Casimir inequalities for the spin-(1, 5/2) Heisenberg chain

Each cell n ∈ ℤ has spins aₙ and bₙ of lengths 1 and 5/2 (ħ = 1), and

H = Σₙ [aₙ·bₙ + bₙ·aₙ₊₁].

Bound the ground-state energy per cell, e, in exact rationals by adding angular momenta.

Bounds and percentage ranges are rounded outwards (lower ends down, upper ends up). The gap and percentages come from the printed bounds.

Averaged over n, let x = ⟨aₙ·bₙ + bₙ·aₙ₊₁⟩/2, so that e = 2x. A block here is two groups of spins, with one coupling inside each and one between them. The pairs in a group of total length A add up to [A(A + 1) − Σs(s + 1)]/2, and groups of lengths A ≥ B have a scalar product in [−B(A + 1), AB]. A block's lowest level, averaged over its images under the lattice's symmetries, is a linear inequality on the means, and a linear program combines these.

Single bonds give x ≥ −7/2, so e ≥ −7.

Blocks of three spins:
- a₂·(b₁ + b₂) ≥ −1×(5 + 1), so x ≥ −3 (the last optimum had −7/2).
Then e = 2x ≥ −6. An optimal point is x = −3. Such blocks of four, five or six gain nothing in x alone.

All two-group blocks of up to six among seven consecutive spins (ordered a₁, b₁, a₂, …), with 9 unknowns, stay at −6.

From above, take products of blocks in which two groups at full length are coupled to their least total spin. The projection theorem gives the moments, and a bond between blocks has their product. Periods of 1, 2, 3 and 4 cells were searched.
- Single spins, repeated every cell: point a₁ up and b₁ down. Then x = −5/2, so e ≤ −5.
- Pairs: nothing lower was found.
- Up to five spins, repeated every two cells: couple b₁ + b₂ (spin 5) with a₂ to total spin 4, pointing down, so that, for example, ⟨b₁·a₂⟩ = −3, ⟨bᶻ₁⟩ = −12/5 and ⟨aᶻ₂⟩ = 4/5; point a₁ up. Then x = (−2×12/5 − 2×3)/4 = −27/10, so e ≤ −27/5 = −5.4.

Numerically, locally translation-invariant density matrices on 6 spins certify e ≥ −5.929 (1 s for the best cluster tried), and a matrix-product state of bond dimension 32 certifies e ≤ −5.913 (0.5 s). The gap between the rational bounds −6 and −27/5 is 0.600, about 10% of |e| ≈ 5.913. By the numerical bounds, the rational lower bound's own error is 11 to 15% of that gap.

The matrix-product state has x = −2.957 (uncertified).